Frustration among eleven commuting Pauli strings on five qubits

Each site has a spin ½ with Pauli matrices X, Y, Z, and a string is a product of these. Using the relations among its commuting terms, find the lowest eigenvalue E₀ of
  (a) H = −2X₂Z₃ − Z₄Z₅ − 2Z₁Y₂Y₃ − 2X₁X₂Z₄ − X₁Z₃Z₄ − Z₁X₄X₅ + 2Z₁Y₄Y₅ − Y₁X₂X₄Y₅ + Y₁Z₃X₄Y₅ − 2Z₂X₃Y₄Y₅ + X₂Z₃Z₄Z₅
  (b) H = −X₂X₃ − X₄X₅ + Z₁Y₂Y₃ + X₁X₂X₄ − X₁X₂X₅ − X₁X₃X₄ − X₁X₃X₅ + Z₁Y₄Y₅ + Z₁Z₄Z₅ + Y₁X₂Y₄Z₅ + X₂X₃X₄X₅
  (c) H = −2X₂Z₃ − Z₄X₅ − 2Z₁X₂Z₄ − Z₁X₂X₅ + Z₁Z₃Z₄ + 2Z₁Z₃X₅ − 2X₁Y₄Y₅ − Y₁Z₂Y₃Z₄ − Y₁X₂X₄Y₅ + 2Y₁X₂Y₄Z₅ − Y₁Z₃Y₄Z₅
  (d) H = −Z₂Z₃ + X₄X₅ − Z₁X₂X₃ + X₁Z₂X₄ − X₁Z₂X₅ − X₁Z₃X₄ − X₁Z₃X₅ + Z₁Z₄Z₅ − Z₁Y₄Y₅ + Y₁X₂Y₃X₅ − Y₁Z₃Z₄Y₅

(a) Give each string the sign that H favours: g₁ = X₂Z₃, g₂ = Z₄Z₅, g₃ = Z₁Y₂Y₃, g₄ = X₁X₂Z₄, g₅ = X₁Z₃Z₄, g₆ = Z₁X₄X₅, g₇ = −Z₁Y₄Y₅, g₈ = Y₁X₂X₄Y₅, g₉ = −Y₁Z₃X₄Y₅, g₁₀ = Z₂X₃Y₄Y₅, g₁₁ = −X₂Z₃Z₄Z₅. With the projectors uₖ = (1 − gₖ)/2,
  H = −16 + 4u₁ + 2u₂ + 4u₃ + 4u₄ + 2u₅ + 2u₆ + 4u₇ + 2u₈ + 2u₉ + 4u₁₀ + 2u₁₁.

Where a product is −1, at least one factor is −1. Among the frustrated products are
  g₁g₂g₁₁ = (X₂Z₃Z₄Z₅)(−X₂Z₃Z₄Z₅) = −1, so u₁ + u₂ + u₁₁ ≥ 1
  g₅g₇g₉ = (Y₁Z₃X₄Y₅)(−Y₁Z₃X₄Y₅) = −1, so u₅ + u₇ + u₉ ≥ 1
  g₁g₃g₇g₁₀ = (Z₁Z₂X₃)(−Z₁Y₄Y₅)(Z₂X₃Y₄Y₅) = (−Z₂X₃Y₄Y₅)(Z₂X₃Y₄Y₅) = −1, so u₁ + u₃ + u₇ + u₁₀ ≥ 1
With weights 2, 2 and 2 they add up to 4u₁ + 2u₂ + 2u₃ + 2u₅ + 4u₇ + 2u₉ + 2u₁₀ + 2u₁₁ ≥ 6. No coefficient exceeds H's, so E₀ ≥ −16 + 6 = −10.

The strings g₁, g₂, g₃, g₄ and g₆ are independent, so some state has g₁ = −1, g₂ = g₃ = g₄ = g₆ = 1. In it
  g₅ = g₁g₄ = −1
  g₇ = g₂g₆ = 1
  g₈ = g₂g₄g₆ = 1
  g₉ = −g₁g₂g₄g₆ = 1
  g₁₀ = −g₁g₂g₃g₆ = 1
  g₁₁ = −g₁g₂ = 1
It pays for g₁ and g₅, and has energy −16 + 4 + 2 = −10. The bounds meet, so E₀ = −10.

(b) Let g₁ = X₂X₃, g₂ = X₄X₅, g₃ = −Z₁Y₂Y₃, g₄ = −X₁X₂X₄, g₅ = X₁X₂X₅, g₆ = X₁X₃X₄, g₇ = X₁X₃X₅, g₈ = −Z₁Y₄Y₅, g₉ = −Z₁Z₄Z₅, g₁₀ = −Y₁X₂Y₄Z₅, g₁₁ = −X₂X₃X₄X₅. Then
  H = −11 + 2u₁ + 2u₂ + 2u₃ + 2u₄ + 2u₅ + 2u₆ + 2u₇ + 2u₈ + 2u₉ + 2u₁₀ + 2u₁₁.

Among the frustrated products are
  g₁g₄g₆ = (−X₁X₃X₄)(X₁X₃X₄) = −1, so u₁ + u₄ + u₆ ≥ 1
  g₂g₈g₉ = (Z₁Z₄Z₅)(−Z₁Z₄Z₅) = −1, so u₂ + u₈ + u₉ ≥ 1
With weights 2 and 2 they add up to 2u₁ + 2u₂ + 2u₄ + 2u₆ + 2u₈ + 2u₉ ≥ 4, so E₀ ≥ −11 + 4 = −7.

The strings g₁, g₂, g₃, g₄ and g₈ are independent, so some state has g₁ = g₃ = g₄ = g₈ = 1, g₂ = −1. In it
  g₅ = −g₂g₄ = 1
  g₆ = −g₁g₄ = −1
  g₇ = −g₁g₂g₄ = 1
  g₉ = −g₂g₈ = 1
  g₁₀ = −g₂g₄g₈ = 1
  g₁₁ = −g₁g₂ = 1
It pays for g₂ and g₆, and has energy −11 + 2 + 2 = −7. The bounds meet, so E₀ = −7.

(c) Let g₁ = X₂Z₃, g₂ = Z₄X₅, g₃ = Z₁X₂Z₄, g₄ = Z₁X₂X₅, g₅ = −Z₁Z₃Z₄, g₆ = −Z₁Z₃X₅, g₇ = X₁Y₄Y₅, g₈ = Y₁Z₂Y₃Z₄, g₉ = Y₁X₂X₄Y₅, g₁₀ = −Y₁X₂Y₄Z₅, g₁₁ = Y₁Z₃Y₄Z₅. Then
  H = −16 + 4u₁ + 2u₂ + 4u₃ + 2u₄ + 2u₅ + 4u₆ + 4u₇ + 2u₈ + 2u₉ + 4u₁₀ + 2u₁₁.

Among the frustrated products are
  g₁g₃g₅ = (Z₁Z₃Z₄)(−Z₁Z₃Z₄) = −1, so u₁ + u₃ + u₅ ≥ 1
  g₁g₁₀g₁₁ = (−Y₁Z₃Y₄Z₅)(Y₁Z₃Y₄Z₅) = −1, so u₁ + u₁₀ + u₁₁ ≥ 1
With weights 2 and 2 they add up to 4u₁ + 2u₃ + 2u₅ + 2u₁₀ + 2u₁₁ ≥ 4, so E₀ ≥ −16 + 4 = −12.

The strings g₁, g₂, g₃, g₇ and g₈ are independent, so some state has g₁ = −1, g₂ = g₃ = g₇ = g₈ = 1. In it
  g₄ = g₂g₃ = 1
  g₅ = −g₁g₃ = 1
  g₆ = −g₁g₂g₃ = 1
  g₉ = g₃g₇ = 1
  g₁₀ = g₂g₃g₇ = 1
  g₁₁ = −g₁g₂g₃g₇ = 1
It pays for g₁, and has energy −16 + 4 = −12. The bounds meet, so E₀ = −12.

(d) Let g₁ = Z₂Z₃, g₂ = −X₄X₅, g₃ = Z₁X₂X₃, g₄ = −X₁Z₂X₄, g₅ = X₁Z₂X₅, g₆ = X₁Z₃X₄, g₇ = X₁Z₃X₅, g₈ = −Z₁Z₄Z₅, g₉ = Z₁Y₄Y₅, g₁₀ = −Y₁X₂Y₃X₅, g₁₁ = Y₁Z₃Z₄Y₅. Then
  H = −11 + 2u₁ + 2u₂ + 2u₃ + 2u₄ + 2u₅ + 2u₆ + 2u₇ + 2u₈ + 2u₉ + 2u₁₀ + 2u₁₁.

Among the frustrated products are
  g₁g₄g₆ = (−X₁Z₃X₄)(X₁Z₃X₄) = −1, so u₁ + u₄ + u₆ ≥ 1
  g₂g₈g₉ = (−Z₁Y₄Y₅)(Z₁Y₄Y₅) = −1, so u₂ + u₈ + u₉ ≥ 1
  g₃g₇g₁₀ = (Y₁X₂Y₃X₅)(−Y₁X₂Y₃X₅) = −1, so u₃ + u₇ + u₁₀ ≥ 1
With weights 2, 2 and 2 they add up to 2u₁ + 2u₂ + 2u₃ + 2u₄ + 2u₆ + 2u₇ + 2u₈ + 2u₉ + 2u₁₀ ≥ 6, so E₀ ≥ −11 + 6 = −5.

The strings g₁, g₂, g₃, g₄ and g₈ are independent, so some state has g₁ = g₂ = g₃ = g₄ = g₈ = 1. In it
  g₅ = g₂g₄ = 1
  g₆ = −g₁g₄ = −1
  g₇ = g₁g₂g₄ = 1
  g₉ = −g₂g₈ = −1
  g₁₀ = −g₁g₂g₃g₄ = −1
  g₁₁ = g₁g₂g₄g₈ = 1
It pays for g₆, g₉ and g₁₀, and has energy −11 + 2 + 2 + 2 = −5. The bounds meet, so E₀ = −5.